Ground state of 13 particles with the Coulomb repulsion 1/r on a hemisphere

13 identical classical particles lie on the part z ≥ 0 of the sphere ρ² + z² = 1 (ρ is the distance from the z axis). Each of the 78 pairs adds v = 1/r, with r the straight-line distance. Enclose the lowest energy E₀ over all configurations.

Bounds, including the cost of any other n, are rounded outwards (lower ones down, upper ones up). Gaps come from the printed bounds.

The tangent in r² at r = 1.47 gives v ≥ 1.0204 − 0.15741r² (rounded outwards). All points lie in a ball of squared radius 1, so Σ_pairs r² ≤ 169, and E₀ ≥ 52.9. A regular 13-gon at ρ = 1 has the distances 0.479, 0.929, 1.326, 1.646, 1.87, 1.985. Unrounded, they give v = 2.089, 1.076, 0.7540, 0.6075, 0.5348, 0.5037, so E₀ ≤ 72.35.

The best of 600 numerical descents (point group C1), with its particles grouped by place on the meridian, and with distances and energies from the unrounded positions:
particles | ρ | z | azimuths φ (°) | nearest r | Σv within
4 | 0.619 | 0.785 | 20 110 200 290 | 0.875 | 6.18132
9 | 1 | 0 | 0 41 80 120 160 200 240 280 320 | 0.68 | 29.92443
Pairs between rows add 27.81339. The total, verified and rounded up, gives E₀ ≤ 63.9192.

Let K(x, x′) = Σ_m K_m(s, s′) cos m(φ − φ′), s being the place on the meridian. If each K_m is a positive semidefinite form in a few functions of s, then Σ_ij K, with i = j included, is a sum of squares. Subtracting it and sharing the one-body terms among the pairs gives E₀ ≥ 78 min [v − 2K(x, x′) + W(x) + W(x′)] with W = −K(x, x)/12. With functions adapted to the trial configuration above, a semidefinite program picks K at sampled positions, and the minimum is then bounded rigorously on small cells that cover all positions. Its dual, the relaxed optimum, is a pair distribution that no configuration need have. The table gives its (uncertified) particle count and mean z in zones cut midway between the rows above. Gaps are relative to 13a|v′(a)| = 19.1, with a = 0.680 the median nearest distance.
functions for m = 0, 1, … | relaxed optimum | lower bound | gap | seconds
3 2 1 | 1.92 at 0.88, 11.08 at ≈0 | 58.84 | 27% | 4.7
4 2 2 1 1 | 3.25 at 0.82, 9.75 at ≈0 | 62.36 | 8.2% | 4.9
5 4 3 3 2 1 1 | 4 at 0.78, 9 at ≈0 | 63.730 | 0.99% | 7.6
7 6 5 4 4 3 3 2 1 1 | 4.05 at 0.78, 8.95 at ≈0 | 63.9140 | 0.027% | 9.8
9 8 7 7 6 6 5 4 4 3 3 2 1 1 | 4.01 at 0.78, 8.99 at ≈0 | 63.9154 | 0.020% | 12

A harmonic costs nothing on a thin ring where its own sum vanishes. On the trial's largest row, the unrounded angles give Σ_ij cos m(φ − φ′) = 3×10⁻⁵, 0, 2×10⁻⁸, 0.01, 0.01, 1×10⁻⁷, 1×10⁻⁸, 0.002, 80.94, 0.003, 4×10⁻⁸, 3×10⁻⁶, 0.06 for m = 1 to 13. Of the best kernel's gap of 0.0038 (with shares from unrounded values), 36% is the trial's Σ_ij K, led by m = 4 (24%) and m = 5 (7%). Passing from sampled positions to whole cells loses 55%, and the rest is pairs above the minimum.

The number n of particles with z > cos(23π/64) ≈ 0.428 is 4 in the trial and 4.01 in the best kernel's relaxed optimum. Once n is fixed, pairs with two, one or no particles there can have separate minima. For n = 4 a new kernel gives 6 × 0.7727859 + 36 × 0.8224006 + 36 × 0.8242521 ≥ 63.9162. One more kernel is made for n = 0 to 3 together and one for n = 5 to 13 together (35 s in all), and each n takes the best bound from any kernel, the earlier ones included:
n | E, at least
0 to 1 | 65.0641
2 | 64.7620
3 | 64.3262
4 | 63.9162
5 | 64.2102
6 | 64.7243
7 to 13 | 65.1863
Every ground state thus has n = 4, and any other n costs at least 0.29 more. In all, 63.9162 ≤ E₀ ≤ 63.9192, a gap of 0.016% against the tangent's 58%.